Stretching zero-point energy of BrNS

Consider the 2 bonds of BrNS, leaving out all other motion: 1 is N–Br (2.030 Å, a = 1.47 Å⁻¹); 2 is N–S (1.529 Å, a = 2.01 Å⁻¹). With Δrᵢ a bond's extension and aᵢ its Morse parameter, let xᵢ = aᵢΔrᵢ ∈ ℝ, pᵢ = −i∂/∂xᵢ and yᵢ = 1 − exp(−xᵢ). Wilson's kinetic matrix and B3LYP/def2-TZVPP force constants, rounded and without couplings under 0.4%, give symmetric matrices g and f. In cm⁻¹, H = p·gp + y·fy, with

p·gp = 3.06p₁² + 6.99p₂² − 3.4p₁p₂,
y·fy = 11700y₁² + 46900y₂² + 17000y₁y₂.

Bound its lowest eigenvalue E. All claims are about this model, not about experiment.

Bounds, including any figure marked "at least" or "at most", are rounded outwards (lower ones down, upper ones up); within lower bounds, ε and d·η/2 are rounded up, and the bonds' energies down. The percentages below come from the printed numbers.

Uncoupled, each bond would be a Morse oscillator with energy √(gᵢᵢfᵢᵢ) − gᵢᵢ/4, in all 188.449 + 570.818 = 759.267. Since |2gᵢⱼpᵢpⱼ| ≤ ε(gᵢᵢpᵢ² + gⱼⱼpⱼ²) for ε = |gᵢⱼ|/√(gᵢᵢgⱼⱼ), and likewise for f, paying for the cross terms leaves the shares (0.632, 0.632) of the gᵢᵢ and (0.637, 0.637) of the fᵢᵢ. So E ≥ 119.57 + 362.18 = 481.75, and with one quantum in bond 1 the next level is at least 717.99.

Completing a square with any vector field F(x) gives p·gp ≥ div F − F·g⁻¹F. Take F = N(y − η) for a matrix N with diagonal d, so that div F = Σdᵢ(1 − yᵢ), and put η = f⁻¹d/2. What remains is a quadratic form, and

E ≥ tr N − d·η/2 whenever f − Nᵀg⁻¹N ⪰ 0.

For N = diag(175.3, 532) that matrix has the pivots 88.6, 29.4, and E ≥ 707.3 − 1.67. The choice N = √(gf) makes the matrix vanish. Its trace is half the sum of the harmonic frequencies 339.5, 1106.2, which before their rounding is at least 722.845. It has d = (159.42, 563.42) and η = (0.00282, 0.00550), whose unrounded values give d·η/2 ≤ 1.773. A rounded version that passes the test exactly is N = [159.42, −74.32; 54.68, 563.42], which gives 721.06.

From above, take the product of exp(−bᵢ(1 − mᵢ)xᵢ + bᵢyᵢ), with b = (61.83, 81.91) and means ⟨y⟩ = m = (0.00421, 0.00534). Its energy is 378.95 (kinetic) + 378.98 (variances) + 1.93 (m·fm). Ritz's method multiplies it by polynomials in y. Each distance below is to the best opposite bound, 721.072 or 721.172, relative to the anharmonic correction 1.773.

method | bound | distance | time
N diagonal | ≥ 705.63 | 877% | 20 ms
N full (4 entries) | ≥ 721.072 | 5.6% | 2 ms
degree 0 (1 function) | ≤ 759.9 | 2190% | 10 ms
degree 2 (6 functions) | ≤ 723.3 | 126% | 10 ms
degree 4 (15 functions) | ≤ 721.30 | 13% | 20 ms
degree 6 (28 functions) | ≤ 721.18 | 6.1% | 10 ms
degree 8 (45 functions) | ≤ 721.172 | 5.6% | 10 ms

Temple's inequality cannot start, since 717.99 is 3.18 below the trial energy. So 721.072 ≤ E ≤ 721.172 for BrNS, and the uncoupled value is too high by at least 38.

Relative to the diagonal, bonds 1 and 2 are coupled by −0.368 in g and 0.363 in f, and their y's have correlation −0.315 in the Ritz state. Ignoring it costs at most 16 from below (N diagonal) and at most 39 from above (a product).

Gaps and ratios use the printed bounds unless stated. Intermediate decimals and uncertified values are each rounded from full precision. The final lower bound is that of the full N, kept to eight decimals. The rounded N that is printed proves less.